A moment hierarchy for spins 1 on a 12-site fragment of the body-centred cubic lattice

All 12 sites have spin s = 1. H = Σ J Sᵢ·Sⱼ over 14 bonds:
J = 1 on 1–4, 2–5, 2–6, 3–7, 3–8, 4–5, 4–8, 5–9, 5–10, 6–10, 7–11, 8–9, 8–11, 9–12
It has 531,441 states and 16 site symmetries. Enclose its ground-state energy E₀.

Bounds are rounded outwards (lower ones down, upper ones up). Gaps and percentages come from the printed bounds.

Luttinger–Tisza. As a matrix, J + diag(μ) ⪰ 0 for μ = 1 on {1,12}, 2 on {2,3,6,7,10,11}, 3 on {4,9} and 4 on {5,8}. Then H + ½Σ μSᵢ² is a sum of squares, and E₀ ≥ −½Σ μ s(s+1) = −½(2×1×2 + 6×2×2 + 2×3×2 + 2×4×2) ≥ −28.000. With s² instead, unentangled states have ⟨H⟩ ≥ −14.000.

Or split H into solvable pieces and their symmetry images, and add up the minima. S(A) sums the spins on the sites A:
  S(2,10)·S(5,6) ≥ −2×(2 + 1) = −6; likewise S(3,11)·S(7,8)
  S₄·S(1,5,8) ≥ −1×(3 + 1) = −4; likewise S₉·S(5,8,12)
So E₀ ≥ −2×6 − 2×4 = −20. Luttinger–Tisza's optimum would make S(2,10)·S(5,6) ≈ −8.0, below its minimum.

From above, couple spins of sizes a and b to c (a ⊗ b → c), step by step. In a coupled state Sᵢ acts as gᵢS(A) (projection theorem), with g = 1 at first. Joining A to B adds the energy K times the product S(A)·S(B), where K = Σ J gᵢgⱼ over the bonds between them:
  Align S(1,5,12) to 3: g = 1/3.
  Align S(2,10) to 2: g = 1/2.
  Align S(3,11) to 2: g = 1/2.
  Align S(4,9) to 2: g = 1/2.
  S(2,10) with S₆, 2 ⊗ 1 → 1: product (2 − 6 − 2)/2 = −3, K = 2×1×(1/2) = 1, energy −3; g scales by (6 − 3)/2 = 3/2 and −1/2.
  S(1,5,12) with S(2,6,10), 3 ⊗ 1 → 2: product (6 − 12 − 2)/2 = −4, K = 2×1×(1/3)×(3/4) = 0.5, energy −2; g scales by (12 − 4)/6 = 4/3 and −1/3.
  S(3,11) with S₇, 2 ⊗ 1 → 1: product (2 − 6 − 2)/2 = −3, K = 2×1×(1/2) = 1, energy −3; g scales by (6 − 3)/2 = 3/2 and −1/2.
  S(1,2,5,6,10,12) with S₈, 2 ⊗ 1 → 3: product (12 − 6 − 2)/2 = 2, K = 0, energy 0; g scales by (6 + 2)/12 = 2/3 and 1/3.
  S(3,7,11) with S(4,9), 1 ⊗ 2 → 3: product (12 − 2 − 6)/2 = 2, K = 0, energy 0; g scales by (2 + 2)/12 = 1/3 and 2/3.
  S(1,2,5,6,8,10,12) with S(3,4,7,9,11), 3 ⊗ 3 → 0: product (0 − 12 − 12)/2 = −12, K = 4×1×(8/27)×(1/3) + 2×1×(1/4)×(1/3) + 2×1×(1/3)×(1/3) = 127/162, energy −254/27.
So E₀ ≤ −2×3 − 2 − 254/27 = −470/27, with S = 0.

Matrix-product states of spin 0 keeping 10, 30 and 55 multiplets (0.6 s) certify E₀ ≤ −18.419, −18.420 and −18.420. From below, minimize ⟨H⟩ over moments that obey ⟨O†O⟩ ≥ 0 for O in a growing span of operators, and two commutator conditions that any ground state meets. Quadratics are Sᵢ·Sⱼ, Sᵢ×Sⱼ and the symmetric traceless tensors SᵢᵃSⱼᵇ (also with i = j). Gaps are relative to the best trial energy, −18.420:
  the identity and the 12 spins, which is Luttinger–Tisza with the best μ (20 moments, <0.1 s): E₀ ≥ −28.000, gap 52%
  + quadratics on the 14 bonds (108 moments, <0.1 s): E₀ ≥ −18.848, gap 2.3%
  + quadratics on 32 pairs within distance 2 (247 moments, 0.2 s): E₀ ≥ −18.574, gap 0.84%
  + quadratics on all 66 pairs (410 moments, 0.5 s): E₀ ≥ −18.513, gap 0.50%
  + ⟨[H, Sᵢ·Sⱼ×Sₖ]⟩ = 0 (410 moments, 0.4 s): E₀ ≥ −18.507, gap 0.47%
  + ⟨[O†, [H, O]]⟩ ≥ 0 (410 moments, 1 s): E₀ ≥ −18.488, gap 0.37%
  + Sᵢ(Sⱼ·Sₖ) and Sᵢ·Sⱼ×Sₖ on connected sites (868 moments, 2 s): E₀ ≥ −18.435, gap 0.081%
So −1.5363 ≤ E₀/12 ≤ −1.5350. Entanglement gains at least −14 + 18.42 = 4.42, and the enclosure's width, 0.015, is 0.34% of that.

The quadratics gain 9.487 in reaching −18.513. That bound falls to −19.109 (6% of the gain lost) without Sᵢ·Sⱼ, falls to −21.850 (35% of the gain lost) without Sᵢ×Sⱼ and barely changes without the tensors.

Uncertified mean ⟨Sᵢ·Sⱼ⟩ in the last relaxation (trial state in brackets), for 44 of the 66 pairs:
  distance 1: −1.604 (−1.600) on 2 pairs like 1–4, −1.285 (−1.283) on 4 pairs like 2–5, −1.482 (−1.482) on 4 pairs like 2–6, −1.040 (−1.040) on 4 pairs like 4–5
  distance 2: 0.869 (0.870) on 4 pairs like 1–5, 0.753 (0.754) on 8 pairs like 2–4, 1.000 (1.000) on 2 pairs like 2–10
  distance 3: −0.866 (−0.868) on 8 pairs like 1–2
  distance 4: 0.681 (0.683) on 4 pairs like 1–6
  distance 5: −0.493 (−0.498) on 4 pairs like 2–7
The pieces' gap of 8.6% arises as the trial state's unrounded correlations give S(2,10)·S(5,6) ≈ −5.53 against −6 and S₄·S(1,5,8) ≈ −3.68 against −4.

With ⟨H⟩ at most the trial energy, quadratics and commutators certify that in any ground state ⟨Sᵢ·Sⱼ⟩, averaged over the 4 pairs like 4–5, is in [−1.089, −0.973], out of [−2, 1]. Likewise S(S+1) ≤ 0.8, so the total spin is 0. As no loop is frustrated, Lieb–Mattis agrees.